Weighted clusters for the spin-1/2 XXZ model on the line graph of the simple cubic lattice, J = (−1, −1), Δ = −2

Spins 1/2 sit on the infinite line graph of the simple cubic lattice (a site on each of its bonds, with two sites joined if those bonds meet). Its 3D cell has three sites (A1 to A3), and A2(0,1,0) is A2 shifted by (0,1,0) cells. Each cell's 15 bonds form two symmetry classes:
class 1, J₁ = −1: A1–A2, A1–A2(0,1,0), A1–A2(0,0,1), A1–A2(0,1,1), A1–A3, A1–A3(1,0,0), A1–A3(0,1,0), A1–A3(1,1,0), A2–A3, A2–A3(1,0,0), A2–A3(0,0,−1), A2–A3(1,0,−1) (making a connected net)
class 2, J₂ = −1: A1–A1(0,1,0), A2–A2(0,0,1), A3–A3(1,0,0) (making chains)
H = Σ J (SˣᵢSˣⱼ + SʸᵢSʸⱼ + Δ SᶻᵢSᶻⱼ) counts each bond once, with Δ = −2 and ħ = 1. Bound the ground-state energy per site, e.

Bounds are rounded outwards (lower ones down, upper ones up), and a tiny safety margin can shift even round values. Gaps and percentages come from the printed numbers.

Let t₁, t₂ be the means of ⟨SˣSˣ + SʸSʸ⟩ over each class and z₁, z₂ those of ⟨SᶻSᶻ⟩ over each class. Then e = −4t₁ − t₂ + 8z₁ + 2z₂. One bond splits by its total Sᶻ, with levels −1, 0, 0.5. Term by term, e ≥ −5 × 1 = −5.0000.

Any state bounds e from above. These repeat a unit along the given cell vectors, perhaps with commuting or disjoint gates on top, so that interval arithmetic can evaluate them on the infinite lattice.
optimized unit | repeated by | e ≤
three unentangled spins | (1,0,0) (0,1,0) (0,0,1) | −1.25 + 10⁻⁶
three spins with 15 commuting gates exp(−iθSᶻSᶻ), one a bond, in local axes | (1,0,0) (0,1,0) (0,0,1) | −1.5030
one 12-site cluster | (1,1,−2) (1,0,1) (0,1,1) | −1.3951
one 12-site cluster joined by three 4-site gates | (1,1,0) (1,0,−2) (1,−1,0) | −1.4627

For Anderson's cluster bound, spread one cell's total couplings, −12 for t₁, −3 for t₂, 24 for z₁ and 6 for z₂, over the matching terms in a cluster, to make an operator W. Averaged over its symmetry copies, ⟨W⟩ = 3e in the ground state, so e ≥ λ/3 for its lowest eigenvalue λ. The weights can be tuned, and other terms added with weights that cancel over equivalent places, since neither changes that average. These are six of 50 clusters tried with tuned weights, each the best trade-off of bound and simplicity in its size range, except V, picked as a weaker contrast:
I, a 5-site simplex: A1, A2, A3, A1(0,−1,0), A3(1,0,0)
II, A1 with six of its ten neighbours: A1, A2, A3, A3(1,0,0), A2(0,0,1), A1(0,−1,0), A2(0,1,0)
III, a tetrahedron with five of its 22 neighbours: A1, A2, A1(0,−1,0), A2(0,0,1), A2(0,0,−1), A3, A3(1,0,0), A1(0,0,−1), A1(0,−1,−1)
IV, a 6-site simplex with six of its 30 neighbours: A1, A2, A3, A1(0,−1,0), A2(0,0,1), A3(1,0,0), A2(0,0,−1), A2(0,0,2), A1(0,0,−1), A3(0,0,−1), A1(0,−1,−1), A3(1,0,−1)
V, a 6-site simplex with six of its 30 neighbours: A1, A2, A3, A1(0,−1,0), A2(0,0,1), A3(1,0,0), A1(0,1,0), A2(0,0,−1), A3(−1,0,0), A1(0,−2,0), A2(0,0,2), A3(2,0,0)
VI, a tetrahedron with ten of its 22 neighbours: A1, A2, A1(0,−1,0), A2(0,0,1), A2(0,0,−1), A3, A3(1,0,0), A1(0,0,−1), A1(0,−1,−1), A3(0,0,−1), A3(1,0,−1), A2(0,0,2), A1(0,0,1), A1(0,−1,1)

The table has certified lower bounds on e, with the number of free weights in brackets. The gap is from a row's best bound to the best trial state's energy, relative to that energy's magnitude, 1.5030.
cluster | sites | bonds by class | equal weights | tuned weights | added pair terms | added four-site terms | gap | seconds
I | 5 | 8+2 | −2.0001 | −2.0001 (2) | none free | −2.0001 (3) | 33% | 0.1
II | 7 | 13+3 | −1.9321 | −1.8070 (20) | none free | −1.8067 (101) | 20% | 0.6
III | 9 | 16+5 | −1.9072 | −1.6991 (20) | −1.6983 (24) | not run | 13% | 1
IV | 12 | 24+7 | −1.8237 | −1.6193 (18) | −1.6192 (24) | not run | 7.7% | 9
V | 12 | 12+9 | −1.8836 | −1.7503 (2) | none free | none free | 16% | 2
VI | 14 | 28+8 | −1.8384 | −1.6068 (36) | −1.5925 (66)* | not run | 6.0% | 84
A * marks a search that stopped early. On VI, tuned weights close 69% of the gap from −1.8384 and added pair terms 4.3%. The 9 sites of III beat the 12 of V by 0.052.

Number the sites of V from 1 to 12. Each row's terms share its weight evenly.
for | terms | equal weight | mean in a ground state of that W | tuned weight
t₁ | 1–2, 1–3, 1–5, 1–6, 2–3, 2–4, 2–6, 3–4, 3–5, 4–5, 4–6, 5–6 | −12 | 0.287 | −12
t₂ | 1–4, 2–5, 3–6 | −1 | 0.235 | 3.9
t₂ | 1–7, 2–8, 3–9, 4–10, 5–11, 6–12 | −2 | 0.177 | −6.9
z₁ | 1–2, 1–3, 1–5, 1–6, 2–3, 2–4, 2–6, 3–4, 3–5, 4–5, 4–6, 5–6 | 24 | −0.059 | 24
z₂ | 1–4, 2–5, 3–6 | 2 | 0.008 | 10.3
z₂ | 1–7, 2–8, 3–9, 4–10, 5–11, 6–12 | 4 | −0.053 | −4.3
Equal weights let z₂ be −0.053 on 1–7 but 0.008 on the equivalent 1–4. Tuning gives these two terms the weights −0.72 and 3.4, and both means become −0.024 in a mixture of the tuned W's lowest states. For total Sᶻ = 0, 1, 2, 3, 4, W's lowest levels are −5.2510, −5.1958, −5.0321, −4.9116, −3.2634, and no other sector goes below the least of them. With these rounded weights, interval Cholesky factorization proves W ≥ −5.2510, so e ≥ −1.7504. The table's −1.7503 comes from a separate certificate, with the weights tuned to seven decimals.

The best lower bound is the table's entry for VI with added pair terms, whose certificate isn't printed. So −1.5925 ≤ e ≤ −1.5030, which is 0.2530 to 0.3425 below the unentangled state's −1.25.
uncertified mean | optimum of cluster VI | best trial state | difference × coefficient in e
t₁ | 0.2652 | 0.2514 | 0.0552
t₂ | 0.2613 | 0.2514 | 0.0099
z₁ | −0.0260 | −0.0246 | 0.0112
z₂ | −0.0310 | −0.0246 | 0.0128
The last column adds up to 0.0891, which differs from cluster VI's gap of 0.0895 as its optimum's means are only approximate.

Retuning cluster IV, without added terms, at other values of Δ gives these bounds, beside its uncertified means:
Δ | e ≥ | t₁ | t₂ | z₁ | z₂
−3.5 | −1.8293 | 0.26 | 0.26 | −0.03 | −0.03
−3 | −1.7555 | 0.27 | 0.27 | −0.03 | −0.03
−2.5 | −1.6864 | 0.27 | 0.27 | −0.03 | −0.03
−1.5 | −1.5538 | 0.27 | 0.27 | −0.03 | −0.03
−1 | −1.4899 | 0.27 | 0.27 | −0.03 | −0.03
0 | −1.3668 | 0.27 | 0.27 | −0.02 | −0.02
Used as a trial state at another Δ, the original ground state has energy e + (−4z₁ − z₂)(Δ + 2), which can't be below that row's bound. Since e ≤ −1.5030, Δ = 0 gives 4z₁ + z₂ ≤ (−1.3668 + 1.5030)/(−2) ≤ −0.068 and Δ = −3.5 gives 4z₁ + z₂ ≥ (−1.8293 + 1.5030)/1.5 ≥ −0.218.